Local energies of the spin-(½, 3/2) Ising comb with a field along x and a field along z

Each cell n ∈ ℤ has spins aₙ and bₙ of lengths ½ and 3/2 (ħ = 1), and

H = Σₙ [aᶻₙaᶻₙ₊₁ + 2 aᶻₙbᶻₙ − 0.5 (aˣₙ + bˣₙ) − 0.75 (aᶻₙ + bᶻₙ)].

Bound the ground-state energy per cell, e, by Barta's inequality with Jastrow functions.

Bounds are rounded outwards (lower ones down, upper ones and ⟨H⟩ up), but a fraction's decimal after ≈ is rounded to the nearest. Gaps come from the printed bounds.

No off-diagonal element in the z basis is positive. The ground state is then nonnegative, so for any ψ > 0, e is an average of the local energy Hψ/ψ per cell over configurations, and at least its minimum. For spins of length s and z component m, put ψ = φ Π √binomial(2s, s + m). A step from m to m ± 1 then contributes s ∓ m in place of a square root. A pattern lists the sites in the order a₁, b₁, a₂, … and repeats. Single and double arrows are m = ±½ and ±3/2.

For φ = 1 the local energy is −0.75 on ↑⇑, −1 on ↑↑, −1.25 on ↑↓, −1.5 on ↑⇓, −3 on ↓⇑, −2.625 on ↑↓↓⇑ and −2.75 on ↑⇓↓⇑, and a search of all patterns finds nothing lower than −3.

For φ = Πₙ u^(bᶻₙ) v^((bᶻₙ)²), lowering aᶻₙ multiplies φ by 1; lowering bᶻₙ, by u⁻¹ v^(−2bᶻₙ + 1) (with the values before the move).

pattern | local energy | at u = 3/2, v = 3/2
↑⇑ | −0.75u⁻¹v⁻² | −0.2222
↑↑ | −0.25 − 0.5u⁻¹ − 0.25uv² | −1.4271
↑↓ | −0.5 − 0.25u⁻¹v² − 0.5u | −1.6250
↑⇓ | −0.75 − 0.75uv⁻² | −1.2500
↓⇑ | −2.25 − 0.75u⁻¹v⁻² | −2.4722
↑↑↓⇑ | −1.75 − 0.375u⁻¹v⁻² − 0.25u⁻¹ − 0.125uv² | −2.4497
↑↓↓⇑ | −1.875 − 0.375u⁻¹v⁻² − 0.125u⁻¹v² − 0.25u | −2.5486

Each piece of the local energy depends on at most three consecutive spins, so a configuration is a path through overlapping words, and the lowest is a cycle. The table shows a few, including the lowest from a search of them all, the pattern ↑↓↓⇑, so e ≥ −367/144 ≈ −2.5486.

For φ = Πₙ u^(aᶻₙ) v^(bᶻₙ) w^(2 aᶻₙbᶻₙ) t^((bᶻₙ)²), lowering aᶻₙ multiplies φ by u⁻¹ w^(−2bᶻₙ); lowering bᶻₙ, by v⁻¹ w^(−2aᶻₙ) t^(−2bᶻₙ + 1).

pattern | local energy | at u = 5/3, v = 2, w = 4/7, t = 6/5
↑⇑ | 0.25 − 0.25u⁻¹w⁻³ − 0.75v⁻¹w⁻¹t⁻² | −1.0096
↑↑ | −0.25(u⁻¹w⁻¹ + vwt²) − 0.5v⁻¹w⁻¹ | −1.1114
↑↓ | −0.25 − 0.25(u⁻¹w + v⁻¹w⁻¹t²) − 0.5vw | −1.2221
↑⇓ | −0.5 − 0.25u⁻¹w³ − 0.75vwt⁻² | −1.1232
↓⇑ | −2 − 0.75v⁻¹wt⁻² − 0.25uw³ | −2.2266
↑⇑↓⇑ | −1.375 − 0.125(u⁻¹w⁻³ + uw³) − 0.375(v⁻¹w⁻¹t⁻² + v⁻¹wt⁻²) | −2.1181
↑⇑↓↑ | −0.5 − 0.125(u⁻¹w⁻³ + vw⁻¹t² + uw) − 0.375v⁻¹w⁻¹t⁻² − 0.25v⁻¹w | −1.9503
↑⇑↓⇓ | 1.25 − 0.125(u⁻¹w⁻³ + uw⁻³) − 0.375(v⁻¹w⁻¹t⁻² + vw⁻¹t⁻²) | −1.4078
↑↓↓⇑ | −1.625 − 0.125(u⁻¹w + v⁻¹w⁻¹t² + uw³) − 0.375v⁻¹wt⁻² − 0.25vw | −2.2243
↑⇓↓⇑ | −1.75 − 0.125(u⁻¹w³ + uw³) − 0.375(v⁻¹wt⁻² + vwt⁻²) | −2.1749

With words of three spins, the search finds no cycle below the pattern ↓⇑, so e ≥ −2.2266.

A matrix-product state of bond dimension 16 gives e ≤ −2.17107. Each row below optimizes one factor for every product of z components of its type. Distances count places in the order above. The factors printed above were simplified, so a row of the same type can do better. A gap is the distance to −2.17107 as a fraction of |e| ≈ 2.17107.

products | factors | e ≥ | gap | some lowest patterns | ⟨H⟩ in ψ | time
one site, degree ≤ 2 | 3 | −2.535 | 17% | ↓⇑, ↑↓↓⇑ | −1.405 | 0.01 s
pairs, distance ≤ 1 | 5 | −2.193 | 1.0% | ↓⇑, ↑⇑↓⇑, ↑⇑↓↑ | −2.146 | 0.04 s
pairs, distance ≤ 2 | 7 | −2.1803 | 0.43% | ↑⇑, ↓⇑, ↓↑ | −2.1645 | 0.03 s
pairs, distance ≤ 3 | 9 | −2.1798 | 0.40% | ↑⇑, ↓⇑, ↓↑ | −2.1655 | 0.07 s
pairs, distance ≤ 4 | 11 | −2.1790 | 0.37% | ↑⇑, ↓⇑, ↑↓↓⇑ | not computed | 0.6 s
degree ≤ 4, distance ≤ 1 | 10 | −2.1774 | 0.29% | ↓⇑, ↑⇑↓⇑, ↑⇑↓↑ | −2.160 | 0.08 s
degree ≤ 4, distance ≤ 2 | 22 | −2.1731 | 0.094% | ↑⇑, ↓⇑, ↑⇑↓⇑ | −2.17028 | 0.9 s

So local energies and that state give −2.1731 ≤ e ≤ −2.17107. The lower bound comes from the optimized factors of the row “degree ≤ 4, distance ≤ 2”, by a separate certificate that is not printed. For comparison, locally translation-invariant density matrices on five spins give e ≥ −2.17123 (0.3 s), a gap of 0.00016, which is 13 times narrower than the 0.00203 of local energies. Altogether, with those density matrices, −2.17123 ≤ e ≤ −2.17107.